Choosing moments to bound the energy of isoindole in the Hubbard model

The molecule is C₈H₇N, with the SMILES c1ccc2c[nH]cc2c1. Its nine heavy atoms, numbered in that order, have one π orbital each, and the 10 bonds are 1–2–…–9, 1–9 and 4–8. The Hamiltonian is H = −t Σ hᵢⱼ + Σ εᵢnᵢ + U Σ nᵢ↑nᵢ↓, where hᵢⱼ = Σσ (c†ᵢσ cⱼσ + h.c.) hops along a bond. Here t = 1 and U = 4, so energies are in units of t. The site energy εᵢ is −3.5 on nitrogen 6, and 0 elsewhere.

E₀ is the lowest energy of this finite lattice model with 10 π electrons. Which of 10 families of constraints raise a lower bound on it most cheaply?

Bounds are rounded outwards (lower ones down, upper ones up). Unless stated otherwise, gaps and percentages come from the printed numbers.

The Hückel levels are −4.04310, −2.10952, −1.20637, −1.19353, −0.29496, 0.56203, 1.29496, 1.29696 and 2.19353, so 10 free electrons close a shell below a gap of 0.85699, at a total of −17.69. With the interaction, the best determinant found, which breaks spin symmetry with |n↑ − n↓| up to 0.79, gives E₀ ≤ −7.3077, and a Lanczos vector of spin 0 over 15,876 determinants gives E₀ ≤ −8.3146. Their difference, 1.0069, serves as the correlation energy.

A ground state makes the matrix ⟨A†B⟩ positive semidefinite for A, B in any list of operators, and has ⟨A†(Σnᵢ − 10)⟩ = 0, so the least ⟨H⟩ under these conditions is a lower bound. The first list has 1, cᵢσ, nᵢ, nᵢ↑nᵢ↓, cᵢ↑cᵢ↓, the spins Sᵢ and their adjoints. Averaging over spin rotations and the symmetry (1↔2, 3↔9, 4↔8, 5↔7) leaves 146 unknown moments, and the bound is −13.6950. No state has the optimal moments found. They make atom 3 empty, single and double with probabilities p₀ = 0.000, p₁ = 0.996 and p₂ = 0.004, for which Cauchy–Schwarz limits √(⟨h₂₃⟩² + ⟨h₃₄⟩²) to √(8p₁)(√p₀ + √p₂) = 0.18, yet they have √(1.521² + 1.001²) = 1.82.

At atom 4 the equations of motion are
  [c₄↑, H] = −c₃↑ − c₅↑ − c₈↑ + 4n₄↓c₄↑,
  [n₄↓c₄↑, H] = 4n₄↓c₄↑ − (n₄↓c₃↑ − S⁻₄c₃↓ + c†₃↓c₄↑c₄↓) − (n₄↓c₅↑ − S⁻₄c₅↓ + c†₅↓c₄↑c₄↓) − (n₄↓c₈↑ − S⁻₄c₈↓ + c†₈↓c₄↑c₄↓).
They suggest some of these 10 candidates, each taken together with adjoints, spin-rotated images and i ↔ j:
- Hubbard operators: nᵢ↓cᵢ↑ on the 9 atoms
- spin-flip hops: c†ᵢ↑cⱼ↓ on the 10 bonds
- triplet pairs: cᵢ↑cⱼ↑ on the 10 bonds
- spin-dressed electrons: Sᶻᵢcⱼ↑ + S⁻ᵢcⱼ↓ on the 10 bonds
- charge-dressed electrons: nᵢcⱼ↑ on the 10 bonds
- pair-dressed holes: c†ⱼ↓cᵢ↑cᵢ↓ on the 10 bonds
- electron triples: cᵢ↑cᵢ↓cⱼ↑ on the 10 bonds
- spin twists: Sᵢ×Sⱼ on the 10 bonds
- distant spin dressings: Sᶻᵢcₖ↑ + S⁻ᵢcₖ↓ on the 13 pairs i, k two bonds apart
- two-site density matrices: ρ ⪰ 0 on the 10 bonds

Each round tries every candidate left. The table gives the share of the remaining gap that it closes, and in brackets the moments that it adds. Of those that close at least 2% and a third of the round's largest share, the best per added moment is kept. A row ends when its family is kept. We stop after six rounds. Figures for sets whose bounds aren't printed use unrounded values.

candidate | round 1 | round 2 | round 3 | round 4 | round 5 | round 6
Hubbard operators | 85% (56) | 79% (40)
spin-flip hops | 0.3% (96) | 21% (86) | 0.1% (86) | 10% (73) | 1% (58) | 1% (51)
triplet pairs | 0% (25) | <0.1% (25) | 0% (25) | 0% (25) | 0% (25) | 0% (18)
spin-dressed electrons | 0% (174) | 39% (158) | 56% (228)
charge-dressed electrons | 56% (174) | 37% (158) | 23% (228) | 8% (362) | 10% (507)
pair-dressed holes | 47% (162) | 25% (152) | 6% (222) | 7% (356) | 7% (502) | 24% (636)
electron triples | 0% (126) | 8% (114) | 0% (114) | 0% (107) | 0% (107) | <0.1% (100)
spin twists | 0% (25) | 19% (25) | 0% (25) | 12% (25) | 1% (25) | 1% (25)
distant spin dressings | 0% (260) | 17% (260) | 23% (319) | 42% (495)
two-site density matrices | 34% (16)

round | added | moments | largest block | seconds for the kept set | E₀ ≥ | gap/correlation energy
1 | two-site density matrices | 162 | 10 | 0.2 | −11.8915 | 355%
2 | Hubbard operators | 202 | 10 | 0.2 | −9.0833 | 76%
3 | spin-dressed electrons | 430 | 20 | 0.6 | −8.6500 | 33%
4 | distant spin dressings | 925 | 33 | 2.1 | −8.5102 | 19%
5 | charge-dressed electrons | 1432 | 43 | 7.9 | −8.4913 | 18%
6 | pair-dressed holes | 2068 | 53 | 15 | −8.4490 | 13%

The spin-dressed electrons work together with the two-site density matrices: they raise the bound by under 0.001 in round 1, but by 1.384 in round 2. Once the Hubbard operators are in, the gain from charge-dressed electrons falls from 1.321 to 0.179. Leaving one family out of the final set multiplies its gap by 1.00 (two-site density matrices), 5.3 (Hubbard operators), 2.8 (spin-dressed electrons), 1.78 (distant spin dressings), 1.35 (charge-dressed electrons) and 1.31 (pair-dressed holes).

Here are some uncertified moments of the optima found, beside the symmetry-averaged trial state's. Spin correlations are left out where the energy needn't fix them yet.

moment | round 1 | round 2 | round 6 | trial state
⟨n₁⟩ | 1.000 | 1.020 | 1.014 | 1.010
⟨n₃⟩ | 1.004 | 1.021 | 1.014 | 1.010
⟨n₄⟩ | 1.014 | 1.036 | 1.041 | 1.043
⟨n₅⟩ | 1.066 | 1.030 | 1.042 | 1.042
⟨n₆⟩ | 1.830 | 1.788 | 1.781 | 1.789
⟨n₁↑n₁↓⟩ | 0.063 | 0.108 | 0.112 | 0.114
⟨n₃↑n₃↓⟩ | 0.064 | 0.100 | 0.110 | 0.111
⟨n₄↑n₄↓⟩ | 0.061 | 0.142 | 0.153 | 0.160
⟨n₅↑n₅↓⟩ | 0.101 | 0.093 | 0.124 | 0.130
⟨n₆↑n₆↓⟩ | 0.833 | 0.791 | 0.786 | 0.794
⟨h₁₂⟩ | 1.327 | 1.040 | 0.907 | 0.866
⟨h₁₉⟩ | 1.312 | 1.105 | 1.167 | 1.204
⟨h₃₄⟩ | 1.226 | 0.926 | 0.850 | 0.783
⟨h₄₅⟩ | 1.118 | 1.080 | 1.093 | 1.139
⟨h₄₈⟩ | 1.021 | 0.849 | 0.810 | 0.827
⟨h₅₆⟩ | 0.734 | 0.710 | 0.713 | 0.704
⟨S₁·S₂⟩ | – | – | −0.263 | −0.228
⟨S₁·S₉⟩ | – | – | −0.415 | −0.426
⟨S₃·S₄⟩ | – | – | −0.212 | −0.171
⟨S₄·S₅⟩ | – | – | −0.329 | −0.344
⟨S₄·S₈⟩ | – | – | −0.154 | −0.167
⟨S₅·S₆⟩ | – | – | −0.069 | −0.065

With the multipliers checked in interval arithmetic, the families kept give −8.4490 ≤ E₀ ≤ −8.3146.